Cutting a C₁₄H₁₄ hydrocarbon with one hexagon into fragments: lower bounds in the Hubbard model

The molecule is C₁₄H₁₄, with the SMILES C=CC=C1C=CC=C(C(=C)C=C)C1=C. Its 14 carbons, numbered in that order, have one π orbital each, and the 14 bonds are 1–2–…–10, 11–12, 13–14, 4–13, 8–13 and 9–11. The Hamiltonian is H = −t Σ hᵢⱼ + U Σ nᵢ↑nᵢ↓, where hᵢⱼ = Σσ (c†ᵢσ cⱼσ + h.c.) hops along a bond. Here t = 1 and U = 3, so energies are in units of t.

We bound E₀, the lowest energy of this finite lattice model with 14 π electrons, using interacting pieces of at most six atoms.

Bounds are rounded outwards (lower ones down, upper ones up), unless marked “about”. Gaps and percentages come from the printed numbers.

From above, the best determinant found, which breaks spin symmetry with |n↑ − n↓| up to 0.81, gives −8.171 and a matrix-product state of bond dimension 200 gives E₀ ≤ −9.567, with a hopping energy of −15.0. For a lower bound, put xᵢ = nᵢ − 1 and qᵢ = xᵢ²/2. Since Σxᵢ = 0, the on-site terms equal 3Σqᵢ. If H is cut into pieces, E₀ is at least the sum of their lowest eigenvalues, each taken over all electron numbers N and spins S (Anderson's bound).

Start with the stars (an atom and its neighbours). A piece that lies inside a larger one is dropped. Each term is shared equally among those of the 10 pieces that contain it. Like pieces share a row.

piece | how many | N, S | energy ≥
−h₁₂ − (1/2)h₂₃ + 3q₁ + (3/2)q₂ + q₃ | 2 | 3, 1/2 | −1.3378
−(1/2)(h₂₃ + h₃₄) + (3/2)q₂ + q₃ + (3/4)q₄ | 1 | 3, 1/2 | −0.8921
−(1/2)(h₃₄ + h₄₅ + h₄,₁₃) + q₃ + q₅ + q₁₃ + (3/4)q₄ | 2 | 4, 1 | −1.2180
−(1/2)(h₄₅ + h₅₆) + (3/4)q₄ + q₅ + q₆ | 2 | 3, 1/2 | −0.9389
−(1/2)(h₄,₁₃ + h₈,₁₃) − h₁₃,₁₄ + (3/4)(q₄ + q₈) + q₁₃ + 3q₁₄ | 1 | 4, 1 | −1.6331
−(1/2)(h₅₆ + h₆₇) + q₅ + q₆ + q₇ | 1 | 3, 1/2 | −0.9101
−(1/2)(h₈₉ + h₉,₁₁) − h₉,₁₀ + (3/4)q₈ + q₉ + 3q₁₀ + (3/2)q₁₁ | 1 | 4, 1 | −1.5938

So E₀ ≥ −2×1.3378 − 0.8921 − 2×1.2180 − 2×0.9389 − 1.6331 − 0.9101 − 1.5938 = −12.0185. The pieces' ground states disagree: ⟨h₃₄⟩ is 1.09 in {3, 4, 5, 13} but 1.45 in {2, 3, 4} (the trial state has 1.11), and ⟨q₈⟩ is 0.063 in {8, 9, 10, 11} but 0.196 in {7, 8, 9, 13} (the trial state has 0.153). Moving a little of a term to the piece where it contributes the higher energy raises the sum.

The next table tunes the shares, then adds a free-electron piece that spans the whole graph (its minimum is −Σ|one-electron levels|), and then lets overlapping pieces trade terms Sᵢ·Sⱼ, xᵢxⱼ and longer hops that cancel in the sum. A linking piece is a bond that those rings miss, with its neighbours if that makes at most six.

pieces | how many | atoms in each | equal | tuned | free piece | trades | gap/hopping energy | seconds
bonds | 14 | 2 | −19.54 | −19.41 | −14.44 | −14.44 | 32% | 2.1
stars | 10 | 3–4 | −12.02 | −10.74 | −10.74 | −10.66 | 7.3% | 3.9
connected triples | 18 | 3 | −13.33 | −12.18 | −11.77 | −11.72 | 14% | 6.9
hexagons with linking pieces | 6 | 4–6 | −11.67 | −10.24 | −10.24 | −10.12 | 3.7% | 16
connected sets of four | 27 | 4 | −13.59 | −10.54 | −10.54 | −10.32 | 5.0% | 23
bonds with all their neighbours | 10 | 4–6 | −11.99 | −10.34 | −10.34 | −10.09 | 3.5% | 33

For the bonds with all their neighbours, the three steps remove 68%, 0% and 10% of the equal shares' gap. Without the free piece, the tuned bonds do worse than simply dropping U, which gives about −17.42.

Here is a whole certificate on the hexagons with linking pieces, with the shares from the column “tuned” rounded. A piece's slack is its mean in the trial state less its bound.

piece | copies | N, S | energy ≥ | slack
−h₁₂ − 0.93h₂₃ − 0.22h₃₄ + 3q₁ + 3.08q₂ + 1.77q₃ − 0.26q₄ | 1 | 3, 1/2 or 5, 1/2 | −1.669 | 0.073
−0.07h₂₃ − 0.78h₃₄ − 0.61h₄₅ − 0.51h₄,₁₃ − 0.08q₂ + 1.23q₃ + 3.34q₄ + 0.13q₅ + 0.04q₁₃ | 1 | 4, 1 or 6, 1 | −1.416 | 0.201
−0.39h₄₅ + 0.04h₄,₁₃ − (h₅₆ + h₆₇) − 0.55h₇₈ − 0.07h₈,₁₃ − 0.08q₄ + 2.87q₅ + 3q₆ + 2.97q₇ + 0.43q₈ − 0.01q₁₃ | 1 | 6, 0 | −2.186 | 0.133
−0.53h₄,₁₃ − 0.56h₈,₁₃ − h₁₃,₁₄ + 2.96q₁₃ + 3q₁₄ | 1 | tie, 3 to 5 electrons | −1.493 | 0.099
−0.45h₇₈ − 0.77h₈₉ − 0.37h₈,₁₃ − 0.62h₉,₁₀ − 0.27h₉,₁₁ + 0.03q₇ + 2.64q₈ + 1.8q₉ + 1.91q₁₀ − 0.05q₁₁ + 0.01q₁₃ | 1 | 6, 0 | −1.740 | 0.161
−0.23h₈₉ − 0.38h₉,₁₀ − 0.73h₉,₁₁ − h₁₁,₁₂ − 0.07q₈ + 1.2q₉ + 1.09q₁₀ + 3.05q₁₁ + 3q₁₂ | 1 | 4, 0 or 6, 0 | −1.751 | 0.021

So E₀ ≥ −1.669 − 1.416 − 2.186 − 1.493 − 1.740 − 1.751 = −10.255. The slacks add up to 0.688, which is this certificate's gap, and 29% of that lies in the piece on {2, 3, 4, 5, 13}. The best entry in the table of all the cuts gives −10.09 ≤ E₀ ≤ −9.567.